A spin-7 Bose gas with collision energies 7, 0, 8, 5, 2, 2, 6, 7: bounds for all particle numbers

N bosons of spin f = 7 share one spatial mode, so each has 15 states. With n_F the number of pairs of total spin F = 0, 2, 4, 6, 8, 10, 12, 14,
H = 7 n₀ + 8 n₄ + 5 n₆ + 2 n₈ + 2 n₁₀ + 6 n₁₂ + 7 n₁₄.
Bound the ground-state energy E_N for every N, and the energy per pair e = lim 2E_N/N².

Bounds are rounded outwards (lower ones down, upper ones up), and the certificate's constant and x_F terms down. Gaps and percentages come from the printed numbers, and pair fractions are rounded to sum to 1.

The energy per pair is linear in the fractions x_F of pairs with each F, and any condensate bounds it from above. In one Zeeman state the x_F are squared Clebsch–Gordan coefficients, and the energies are about 7 for |7⟩, 6.519 for |6⟩, 5.027 for |5⟩, 4.548 for |4⟩, 4.955 for |3⟩, 5.554 for |2⟩, 4.729 for |1⟩ and 5.052 for |0⟩. The lowest has x = (0, 0, 0, 0, 825/3059, 396/2185, 286/1449, 364/1035). Among all superpositions of two Zeeman states, the following have the two lowest interior minima. The state √p |5⟩ + √(1 − p) |−4⟩ has at most (5203/1035) p² + (6590/1449) (1 − p)² + 5.3099 p(1 − p), which is at most 3.708 at p = 0.444. The state √p |7⟩ + √(1 − p) |−1⟩ has at most 7 p² + 4.7295 (1 − p)² + 4.9938 p(1 − p), which is at most 3.990 at p = 0.331. Varying all 15 amplitudes gives e ≤ 3.487, with x ≈ (0.00022, 0.14152, 0.00079, 0.07032, 0.12074, 0.32732, 0.14307, 0.19602).

For k = 1, …, 14, the rank-k multipole's square, N + 2 Σ R_k(F) n_F with the 6j symbol R_k(F) = 15{7 7 F; 7 7 k}, isn't negative. So G_k = Σ R_k(F) x_F ≥ −1/(N − 1), which tends to 0. Minimizing over the x_F under such conditions bounds e from below. Start from e ≥ 0 at x₂ = 1, and each time impose the violated one that gains most. Only the closest runners-up are named, and bounds come from the unrounded minima.
1. G₁ = (−56 x₀ − 53 x₂ − 46 x₄ − 35 x₆ − 20 x₈ − x₁₀ + 22 x₁₂ + 49 x₁₄)/56 is −53/56 there. Imposing G₁ ≥ 0 gives e ≥ 2.100, at x₁₀ = 49/50 and x₁₄ = 1/50. In its place, G₅ (which was −0.30) would give 1.698, G₁₀ (which was −0.51) would give 1.315 and G₁₃ (which was −0.096) would give 1.253.
2. G₆ = (369512 x₀ + 29051 x₂ − 159158 x₄ + 70665 x₆ + 62700 x₈ − 123101 x₁₀ + 147862 x₁₂ + 20449 x₁₄)/369512 is −0.325 there. Imposing G₆ ≥ 0 gives e ≥ 3.050, at x₈ ≈ 0.500, x₁₀ ≈ 0.290 and x₁₄ ≈ 0.210. In its place, G₇ (which was −0.18) would give 2.750 and G₂ (which was −0.48) would give 2.701.
3. G₂ = (12376 x₀ + 10423 x₂ + 6286 x₄ + 973 x₆ − 3932 x₈ − 6269 x₁₀ − 3302 x₁₂ + 8281 x₁₄)/12376 is −0.165 there. Imposing G₂ ≥ 0 gives e ≥ 3.126, at x₂ ≈ 0.093, x₈ ≈ 0.384, x₁₀ ≈ 0.261 and x₁₄ ≈ 0.262. In its place, G₅ (which was −0.14) would give 3.098.
4. G₅ ≈ −x₀ − 0.2982 x₂ + 0.404 x₄ + 0.1767 x₆ − 0.3576 x₈ + 0.0529 x₁₀ + 0.2112 x₁₂ + 0.1291 x₁₄ is −0.117 there. Imposing G₅ ≥ 0 gives e ≥ 3.226, at x₂ ≈ 0.1949, x₈ ≈ 0.0731, x₁₀ ≈ 0.3659, x₁₂ ≈ 0.2143 and x₁₄ ≈ 0.1518. In its place, G₈ (which was −0.064) would give 3.186.
5. G₃ = (−18564 x₀ − 12867 x₂ − 2549 x₄ + 6405 x₆ + 7890 x₈ + 81 x₁₀ − 8567 x₁₂ + 8281 x₁₄)/18564 is −0.134 there. Imposing G₃ ≥ 0 gives e ≥ 3.453, at x₂ ≈ 0.138, x₆ ≈ 0.068, x₈ ≈ 0.122, x₁₀ ≈ 0.338, x₁₂ ≈ 0.144 and x₁₄ ≈ 0.190. In its place, G₁₂ (which was −0.025) would give 3.337.
All 14 now hold. As Σ x_F = 1,
7 x₀ + 8 x₄ + 5 x₆ + 2 x₈ + 2 x₁₀ + 6 x₁₂ + 7 x₁₄ ≥ 3.4533 + 1.509 G₁ + 4.178 G₆ + 0.7038 G₂ + 5.934 G₅ + 1.699 G₃ + 7.8069 x₀ + 5.0642 x₄,
so for every N, 3.4533 N(N − 1) − 14.0238 N ≤ 2E_N ≤ 3.487 N(N − 1). This certificate is rounded.

Unrounded, the best condensate has, for k ≤ 8, G₁ ≈ 0, G₂ ≈ 0.014, G₃ ≈ 0, G₄ ≈ 0.20, G₅ ≈ 0, G₆ ≈ 0.0040, G₇ ≈ 0.020, G₈ ≈ 0.038. With its energy rounded up to 3.487, the excess of 0.0337 over 3.4533 comes from the certificate's terms (multiplier times value in the unrounded state), led by 4.178·0.00400 for G₆ (50%), 0.7038·0.0142 for G₂ (30%), 5.0642·0.000794 for x₄ (12%) and 7.8069·0.000223 for x₀ (5%). The other 3% is rounding.

Any q of the bosons have at least the q-particle ground energy, so that energy per pair also bounds e. It can be taken for the plain H, or after subtracting the best multiples of the G_k.
q | levels | e ≥, plain | e ≥, with G_k | gap | time
2 | 8 | 0.000 | 3.453 | 2.6% | 2 ms
3 | 32 | 1.701 | 3.453 | 2.6% | 0.1 s
4 | 126 | 1.925 | 3.453 | 2.6% | 0.5 s
Gaps are shares of 191/40 − 3.487, the gain over the mean pair energy. So 3.453 ≤ e ≤ 3.487. With the energy capped at that upper bound, the linear program proves that the optimal condensate has x₀ ≤ 0.005 and a spin per boson, √(56 G₁), of at most 1.12.

At finite N, the bounds on E_N are:
N | ≥ (same certificate) | ≥ (linear program at this N) | ≤ (diagonalization) | ≤ (condensate)
4 | −7.4 | 7.9 | 11.6 | 21.0
5 | −0.6 | 15.0 | 25.4 | 34.9
6 | 9.7 | 26.3 | 39.3 | 52.4
8 | 40.5 | 60.1 | 79.6 | 97.7